A two-dimensional exciton with Rashba coupling in both bands

In effective atomic units, H = ½p² + (σ_xp_y − σ_yp_x) − 0.75(τ_xp_y − τ_yp_x) − 1/r describes the relative motion at zero total momentum, with Pauli matrices σ and τ for the two carriers and no exchange. Enclose E, the lowest level with J_z = L_z + (σ_z + τ_z)/2 = 0 and odd parity under x → −x combined with σ_xτ_x, in the 2D continuum.

Bounds, including intermediate ones, are rounded outwards (lower ones down, upper ones up), and each ε up to which W ≥ 0 is proved is rounded down. Gaps and percentages come from the printed numbers.

The mirror parity makes the two helicities opposite, so the couplings subtract. Without the attraction, H₀ has in this sector the lowest band ½p² − √((1.75p_y)² + (1.75p_x)²). Its minimum is at |p| = 1.75, where the energy is E₀ = −1.75²/2 = −49/32. Below, a label (m, spin) stands for its normalized projection on the mirror sector, so that m = 0 with ↑↓ has the spinor (|↑↓⟩ − |↓↑⟩)/√2.

Absorbing the coupling into a matrix gauge field costs at most (3.0625 + 3.0625)/2, so the diamagnetic inequality gives E ≥ −2 − 3.0625 = −5.0625. Giving 0.265p² to the attraction puts its lowest level in this sector, n = 1/2, at −2/0.53. Then the band of H₀ − 0.265p² starts at −1.75²/0.94 ≥ −3.258. Together, E ≥ −7.032. From above, the trial function e^(−λr) with n, m, spin = 1/2, 0, ↑↓ has ⟨H⟩ = 0.5λ² − 2λ, and λ = 2 gives E ≤ −2.

To prove E ≥ ε, show that H − ε has no negative eigenvalue. For a share t of the kinetic energy, write H − ε = [t(p² + λ²)/2 − 1/r] + W. The bracket is diagonal in the Sturmians, which are Coulomb functions with the common exponent λ and ⟨1/r⟩ = 1. Its entries are tλn − 1, with n = radial nodes + |m| + ½, so only the first few are negative. If W ≥ 0, then W ≥ WP(PWP)⁻¹PW for any projector P (Aronszajn), and with P on a few Sturmians that leaves a finite matrix. For one function φ, with w = ⟨s, Wφ⟩ on each Sturmian s, the determinant changes sign, so that one negative eigenvalue is lifted, if ⟨φ, Wφ⟩ + Σw²/(tλn − 1) < 0. Sturmians left out of a table have w = 0.

Take t = 0.45, λ = 3 and ε = −4.83. Then the band of H₀ − 0.225p² starts at −1.75²/1.1 = −245/88. That is at least ε + tλ²/2 = −2.805, so W ≥ 0. For the single Sturmian φ with n, m, spin = 1/2, 0, ↑↓,
  Wφ = [0.825/r + 0.33 + (σ_xp_y − σ_yp_x) − 0.75(τ_xp_y − τ_yp_x)]φ.
The table has each operator's element between s and φ at λ = 1. By scaling, w is their sum with the weights 0.33/3 = 0.11, 1 and −0.75, plus 0.825 for s = φ.
s (n, m, spin) | overlap | σ_xp_y − σ_yp_x | τ_xp_y − τ_yp_x | w | tλn − 1 | w²/(tλn − 1)
1/2, 0, ↑↓ | 1/2 | 0 | 0 | 0.88000 | −0.325 | −2.3828
3/2, 0, ↑↓ | −1/2 | 0 | 0 | −0.055000 | 1.025 | 0.00295
3/2, 1, ↓↓ | 0 | √2/2 | −√2/2 | 1.2374 | 1.025 | 1.4938
The last column and ⟨φ, Wφ⟩ = 0.88000 add up to −0.0061 < 0. That lifts the bracket's only negative entry, so E ≥ −4.83.

A mixture φ = Σ c·s does better, at t = 0.4, λ = 3 and ε = −4.42. Then the band of H₀ − 0.2p² starts at −1.75²/1.2 = −245/96. That covers ε + tλ²/2 = −2.62. With ⟨X⟩ for ⟨s, Xφ⟩ at λ = 3,
  w = ⟨s, Wφ⟩ = 1.8·n·c − 0.08⟨1⟩ + ⟨σ_xp_y − σ_yp_x⟩ − 0.75⟨τ_xp_y − τ_yp_x⟩.
s (n, m, spin) | c | ⟨1⟩ | ⟨σ_xp_y − σ_yp_x⟩ | ⟨τ_xp_y − τ_yp_x⟩ | w | tλn − 1 | w²/(tλn − 1)
1/2, 0, ↑↓ | 20 | 3.333 | −4.950 | 4.950 | 9.071 | −0.4 | −205.7
3/2, 0, ↑↓ | 0 | −3.000 | 0 | 0 | 0.2400 | 0.8 | 0.072
3/2, 1, ↓↓ | −7 | −3.5000 | 14.849 | −14.849 | 7.366 | 0.8 | 67.82
5/2, 0, ↑↓ | −1 | −0.8333 | 4.950 | −4.950 | 4.229 | 2 | 8.942
5/2, 1, ↓↓ | 0 | 2.021 | 0 | 0 | −0.1617 | 2 | 0.013
7/2, 0, ↑↓ | 0 | 0.5000 | 0 | 0 | −0.04000 | 3.2 | 5.0e-4
7/2, 1, ↓↓ | 0 | 0 | −1.732 | 1.732 | −3.031 | 3.2 | 2.871
Here Σ cw = 125.6 and the last column sums to −126.0. Their total is negative, so E ≥ −4.42.

Now P takes all Sturmians with n ≤ N. The upper bound is Rayleigh–Ritz's in the same shells, with its own λ, and both are checked in interval arithmetic.
N | functions | λ | t | lower | upper | gap/binding | seconds, given λ
1/2 | 1 | 3 | 0.45 | −4.83 | −2.0 | 0.99 | 0.007
3/2 | 3 | 3 | 0.41 | −4.481 | −4.23 | 0.087 | 0.007
5/2 | 5 | 3 | 0.406 | −4.4134 | −4.374 | 0.014 | 0.009
9/2 | 9 | 3 | 0.405 | −4.40367 | −4.40304 | 2.2e-4 | 0.009
13/2 | 13 | 3 | 0.405 | −4.4035131 | −4.4035040 | 3.2e-6 | 0.009
19/2 | 19 | 3 | 0.4 | −4.403510759 | −4.403510744 | 5.2e-9 | 0.008
The binding energy obeys 2.872260744 ≤ E₀ − E ≤ 2.872260759, and relative gaps use its lower end. The earlier lower bounds fall short of the best upper one by 23% (diamagnetic inequality), 92% (shared kinetic energy), 15% (one-function projection) and 0.57% (mixture).

Perturbation theory from −2 adds −3.0625 (|m| = 1) at second order. Its total, −5.063, is below the best lower bound by 23% of the binding energy.

At N = 9/2 and λ = 3, a small t leaves more Sturmians with tλn < 1, and a large t makes W ≥ 0 fail sooner:
t | 1/(tλ) | W ≥ 0 is proved up to ε = | lower
0.04 | 8.33 | −1.776 | none found
0.1 | 3.33 | −2.152 | −4.4107
0.2 | 1.67 | −2.815 | −4.4051
0.405 | 0.823 | −4.397 | −4.40367
0.7 | 0.476 | −8.255 | −8.26

The best Ritz function's moments (uncertified), with the first trial's in brackets, are ⟨1/r⟩ ≈ 4.58 (4.00), ⟨r⟩ ≈ 0.416 (0.500), ⟨σ_xp_y − σ_yp_x⟩ ≈ −2.42 (0), ⟨τ_xp_y − τ_yp_x⟩ ≈ 2.42 (0) and ⟨σ·τ⟩ ≈ −1.76 (−3.00). The weights of abs(m) = 0 and 1 are 0.6909 and 0.3091.

Varying a factor on the coupling:
factor | E₀ | binding at least | at most
0.3 | −0.1378 | 2.1257 | 2.1258
0.7 | −0.7503 | 2.5248 | 2.5250
1 | −49/32 | 2.8722 | 2.8723
1.4 | −3.00125 | 3.3355 | 3.3356

The sector's lowest level of H + g(σ_xp_y − σ_yp_x) is concave in g, and its slope is the mean ⟨σ_xp_y − σ_yp_x⟩. So the chords between lower bounds at ±g and E ≤ −4.403510744 enclose that mean.
g | lower at g | lower at −g | mean ≥ | ≤
0.3 | −5.173563697 | −3.723586444 | −2.57 | −2.26
0.03 | −4.476508647 | −4.331412608 | −2.434 | −2.403
0.003 | −4.410770108 | −4.396260408 | −2.4198 | −2.4167